Contact forces on a line: energy bounds for AAABBB with masses 1 : 2

Particles on a continuous line, at zero total momentum, have H = Σpᵢ²/2mᵢ − Σgᵢⱼ δ(xᵢ − xⱼ), with ħ = 1, masses m_A = 1 and m_B = 2, and couplings g_AA = 2, g_AB = 3 and g_BB = 3. Like particles are bosons. Bound the bottom E of the spectrum of AAABBB, and test its stability.

Bounds given as decimals are rounded outwards (lower ones down, upper ones up), and decimal values of ε down. Percentages come from the printed numbers.

Pairs. If the kinetic energy is shared out as Σaᵢⱼpᵢⱼ², with pᵢⱼ conjugate to xᵢ − xⱼ, each attractive pair contributes at least −g²/4a. With μ the reduced mass, the naive a = 1/(10μ) drops the pairs' overall motion, and Hall and Post's a = (mᵢ + mⱼ)/(2μΣm) does not. Their optimized version also mixes spectators' momenta into each pᵢⱼ (particles are numbered alphabetically). Percentages are gaps to the best upper bound, relative to its size.
The attractive pairs AA, AB and BB get a = (1/5, 3/20, 1/10) and E ≥ 3 × (−5) + 9 × (−15) + 3 × (−45/2) = −435/2 (122%), or a = (2/9, 1/4, 2/9) and E ≥ 3 × (−9/2) + 9 × (−9) + 3 × (−81/8) = −999/8 (27%). Optimizing gained nothing, once the mixing was rounded to simple fractions.

Orderings. Cut space into the orderings of the particles, and split each contact's g into shares y and y′ for the two orderings that meet there. In one ordering, give the particles numbers u that step up by y from left to right. Completing the squares |∂ᵢΨ + 2mᵢuᵢΨ|², with Σmu shifted to 0, absorbs those shares and leaves the energy ε = −2[Σmu² − (Σmu)²/Σm], so E ≥ min ε. One choice is y = g/2. Another is Barta's, 2mᵢuᵢ = −∂ᵢ ln ψ for ψ = exp(−Σκᵢⱼ|xᵢ − xⱼ|) with κ = μg, and then ε is ψ's local energy. Mirror images are counted together.
Here κ = 1 (AA), 2 (AB) and 3 (BB).
ordering | ε for y = g/2 | 2mu from ψ | its ε
AAABBB | −86 | −8, −6, −4, 0, 6, 12 | −103
AABABB | −934/9 | −8, −6, −4, 0, 6, 12 | −99
AABBAB | −883/9 | −8, −6, −4, 2, 4, 12 | −99
AABBBA | −742/9 | −8, −6, −4, 2, 8, 8 | −103
ABAABB | −934/9 | −8, −8, −2, 0, 6, 12 | −95
ABABAB | −117 | −8, −8, −2, 2, 4, 12 | −95
ABABBA | −100 | −8, −8, −2, 2, 8, 8 | −99
ABBAAB | −100 | −8, −8, −2, 2, 4, 12 | −95
BAAABB | −934/9 | −12, −4, −2, 0, 6, 12 | −91
BAABAB | −117 | −12, −4, −2, 2, 4, 12 | −91
Halving is limited by ABABAB, where u = (0, 3/2, 3, 9/2, 6, 15/2) and E ≥ −2[405/2 − 36²/9] = −117 (19%). Barta's choice is limited by AAABBB, and gives E ≥ −103 (5.0%).

Best shares. Maximizing min ε, with y + y′ ≥ g at each contact, is a convex problem, whose solution is rounded here. The last column compares its multipliers with the orderings' probabilities in the best one-term trial state, each rounded so that they add up to 1.
ordering | y | ε | probability
AAABBB | 1, 1, 1.861, 1.5, 1.5 | −98.08 | 0.102 / 0.096
AABABB | 1, 1.816, 1.139, 1.477, 1.5 | −98.10 | 0.098 / 0.096
AABBAB | 1, 1.848, 1.5, 1.523, 1.105 | −98.09 | 0.110 / 0.108
AABBBA | 1, 1.882, 1.5, 1.5, 1.895 | −98.09 | 0.173 / 0.164
ABAABB | 1.785, 1.184, 1, 1.514, 1.5 | −98.08 | 0.082 / 0.084
ABABAB | 1.808, 1.152, 1.457, 1.486, 1.132 | −98.09 | 0.091 / 0.095
ABABBA | 1.835, 1.118, 1.5, 1.5, 1.868 | −98.10 | 0.146 / 0.144
ABBAAB | 1.84, 1.5, 1.543, 1, 1.165 | −98.09 | 0.091 / 0.095
BAAABB | 1.215, 1, 1, 1.548, 1.5 | −98.08 | 0.050 / 0.056
BAABAB | 1.192, 1, 1.5, 1.452, 1.16 | −98.11 | 0.057 / 0.062
So E ≥ −98.11, and with six decimals in y, E ≥ −98.087 (0.039%, 0.1 s).

Upper bounds. The state exp(−Σ c × gap between neighbours) is continuous if each rate c depends only on the two groups that the gap separates, and an ordering then has weight Π1/c, as does its mirror image.
Barta's ψ has c = 8 (A|AABBB), 12 (B|AAABB), 14 (AA|ABBB), 16 (AB|AABB), 18 (BB|AAAB), 18 (AAA|BBB) and 18 (AAB|ABB), and the weighted mean of its ε gives E ≤ −97.98. Rates (7.9, 12, 14, 16, 18, 18, 18) give −97.996, and a sum of six such terms gives −98.049 (1.5 s).

Result. The same method bounds the fragments, whose energies are the break-up thresholds. For the whole cluster, −98.087 ≤ E ≤ −98.049. The thresholds obey E(AABBB) ≥ −63.698, E(AAABB) ≥ −48.875, E(ABBB) + E(AA) ≥ −38.331 and E(AABB) + E(AB) ≥ −31.406, and the rest are no lower than the last, so AAABBB is stable by at least 34.